The spectral gap from a supersymmetric partner

(a) On the line let W = x³/2 + x/4 − 2 and H₋ = −d²/dx² + W² − W′. Its gap Δ is the slowest relaxation rate of the diffusion dX = −2W(X)dt + √2·dB. Bound Δ.
(b) As in (a), with W = 2x³ + x/4 − 2.

Bounds are rounded outwards (lower ones down, upper ones up). Percentages come from the rounded numbers as printed.

(a) With Q = d/dx + W, H₋ = Q†Q annihilates the normalizable exp(−∫W). QQ† has the same spectrum without that zero, so Δ is the lowest level of H = QQ† = −d²/dx² + V, with V = W² + W′. Here V = x⁶/4 + x⁴/4 − 2x³ + 25x²/16 − x + 17/4.

As H = H₋ + 2W′ and
  2W′ − 1/2 = 3x² ≥ 0
the Bakry–Émery bound is Δ ≥ 1/2 = 0.5.

For real w(x), integrating ‖ψ′ + wψ‖² by parts gives H = A†A + U, with A = d/dx + w and U = V + w′ − w². As A†A ≥ 0, Δ ≥ inf U, and a number lies under U if the difference can be written with no negative term.

With w = ax³, U = (1/4 − a²)x⁶ + x⁴/4 − 2x³ + (3a + 25/16)x² − x + 17/4, and inf U is largest near a = 0.464. For w = 5x³/12,
  w′ = 5x²/4 and w² = 25x⁶/144
  U = 11x⁶/144 + x⁴/4 − 2x³ + 45x²/16 − x + 17/4
  U − 49/12 = (x − 3/2)²[(11/144)x²(x + 3/2)² + (19/32)(x − 7/38)² + 139/406144] + (17661/42752)(x − 47/87)² ≥ 0
so Δ ≥ 49/12 > 4.08.

With w = kx³ + bx + a, U = (1/4 − k²)x⁶ + (1/4 − 2bk)x⁴ − (2ak + 2)x³ + (−b² + 3k + 25/16)x² − (2ab + 1)x − a² + b + 17/4, and inf U is largest near a = −0.611, b = 0.618 and k = 0.291. For w = 3x³/10 + 7x/10 − 7/10,
  w′ = 9x²/10 + 7/10 and w² = 9x⁶/100 + 21x⁴/50 − 21x³/50 + 49x²/100 − 49x/50 + 49/100
  U = 4x⁶/25 − 17x⁴/100 − 79x³/50 + 789x²/400 − x/50 + 223/50
  U − 89/20 = (1/100)(x − 1)² + x²(x − 3/2)²[(4/25)(x + 3/2)² + 391/800] + (49/800)x²(x − 13/14)² ≥ 0
so Δ ≥ 89/20 = 4.45.

No orthogonality is needed for an upper bound on the partner. Take ψ = φ = e^(−3(x − 1/2)²/4), so that ψ′/φ = 3/4 − 3x/2. Averaging over the normalized φ², x is Gaussian with mean 1/2 and variance 1/3, so ⟨x⟩ = 1/2, ⟨x²⟩ = 7/12, ⟨x³⟩ = 5/8, ⟨x⁴⟩ = 43/48 and ⟨x⁶⟩ = 1229/576. Then
  kinetic = ⟨9x²/4 − 9x/4 + 9/16⟩ = 21/16 − 9/8 + 9/16 = 3/4
  potential = ⟨x⁶/4 + x⁴/4 − 2x³ + 25x²/16 − x + 17/4⟩ = 1229/2304 + 43/192 − 5/4 + 175/192 − 1/2 + 17/4 = 9605/2304
and Δ ≤ 3/4 + 9605/2304 = 11333/2304 < 4.92.

So 4.45 ≤ Δ ≤ 4.92, a gap of 9.8% of Δ itself. Numerically (uncertified) Δ ≈ 4.787. On the same scale the lower bounds 0.50, 4.08 and 4.45 miss it by 90%, 15% and 7.0%, and the upper by 2.8%.

(b) Here V = 4x⁶ + x⁴ − 8x³ + 97x²/16 − x + 17/4.

As H = H₋ + 2W′ and
  2W′ − 1/2 = 12x² ≥ 0
the Bakry–Émery bound is Δ ≥ 1/2 = 0.5.

With w = ax, U = 4x⁶ + x⁴ − 8x³ + (97/16 − a²)x² − x + a + 17/4, and inf U is largest near a = 0.975. For w = x,
  w′ = 1 and w² = x²
  U = 4x⁶ + x⁴ − 8x³ + 81x²/16 − x + 21/4
  U − 79/16 = 4x⁶ + x⁴ − 8x³ + 81x²/16 − x + 5/16 = (4/5)(x − 5/8)² + 4x²(x² − 1/2)² + 5x²(x − 4/5)² + x²/16 ≥ 0
so Δ ≥ 79/16 > 4.93.

With w = bx + a, U = 4x⁶ + x⁴ − 8x³ + (97/16 − b²)x² − (2ab + 1)x − a² + b + 17/4, and inf U is largest near a = −0.618 and b = 2.00. For w = 2x − 3/5,
  w′ = 2 and w² = 4x² − 12x/5 + 9/25
  U = 4x⁶ + x⁴ − 8x³ + 33x²/16 + 7x/5 + 589/100
  U − 28/5 = 4x⁶ + x⁴ − 8x³ + 33x²/16 + 7x/5 + 29/100 = (x − 5/6)²[4x²(x + 5/6)² + (59/9)(x + 79/354)² + 437/6372] + (1/16)(x + 86/405)² + 421/32805 ≥ 0
so Δ ≥ 28/5 = 5.6.

With w = sx³ + kx² + bx + a, U = (4 − s²)x⁶ − 2ksx⁵ + (−2bs − k² + 1)x⁴ − (2as + 2bk + 8)x³ + (−2ak − b² + 3s + 97/16)x² + (−2ab + 2k − 1)x − a² + b + 17/4, and inf U is largest near a = −0.634, b = 2.35, k = −0.918 and s = 1.13. For w = 9x³/8 − 15x²/16 + 37x/16 − 5/8,
  w′ = 27x²/8 − 15x/8 + 37/16 and w² = 81x⁶/64 − 135x⁵/64 + 1557x⁴/256 − 735x³/128 + 1669x²/256 − 185x/64 + 25/64
  U = 175x⁶/64 + 135x⁵/64 − 1301x⁴/256 − 289x³/128 + 747x²/256 + x/64 + 395/64
  U − 37/6 = (3/256)(x + 2/3)² + x²(x − 5/6)²[(175/64)(x + 128/105)² + 34369/516096] + (1/8192)x²(x − 877/54)² + 277x²/46656 ≥ 0
so Δ ≥ 37/6 > 6.16.

Take ψ = φ = e^(−3(x − 1/4)²/2), so that ψ′/φ = 3/4 − 3x. Averaging over the normalized φ², x is Gaussian with mean 1/4 and variance 1/6, so ⟨x⟩ = 1/4, ⟨x²⟩ = 11/48, ⟨x³⟩ = 9/64, ⟨x⁴⟩ = 115/768 and ⟨x⁶⟩ = 5809/36864. Then
  kinetic = ⟨9x² − 9x/2 + 9/16⟩ = 33/16 − 9/8 + 9/16 = 3/2
  potential = ⟨4x⁶ + x⁴ − 8x³ + 97x²/16 − x + 17/4⟩ = 5809/9216 + 115/768 − 9/8 + 1067/768 − 1/4 + 17/4 = 46489/9216
and Δ ≤ 3/2 + 46489/9216 = 60313/9216 < 6.55.

So 6.16 ≤ Δ ≤ 6.55, a gap of 6.0% of Δ itself. Numerically (uncertified) Δ ≈ 6.460. On the same scale the lower bounds 0.50, 4.93, 5.60 and 6.16 miss it by 92%, 24%, 13% and 4.6%, and the upper by 1.4%.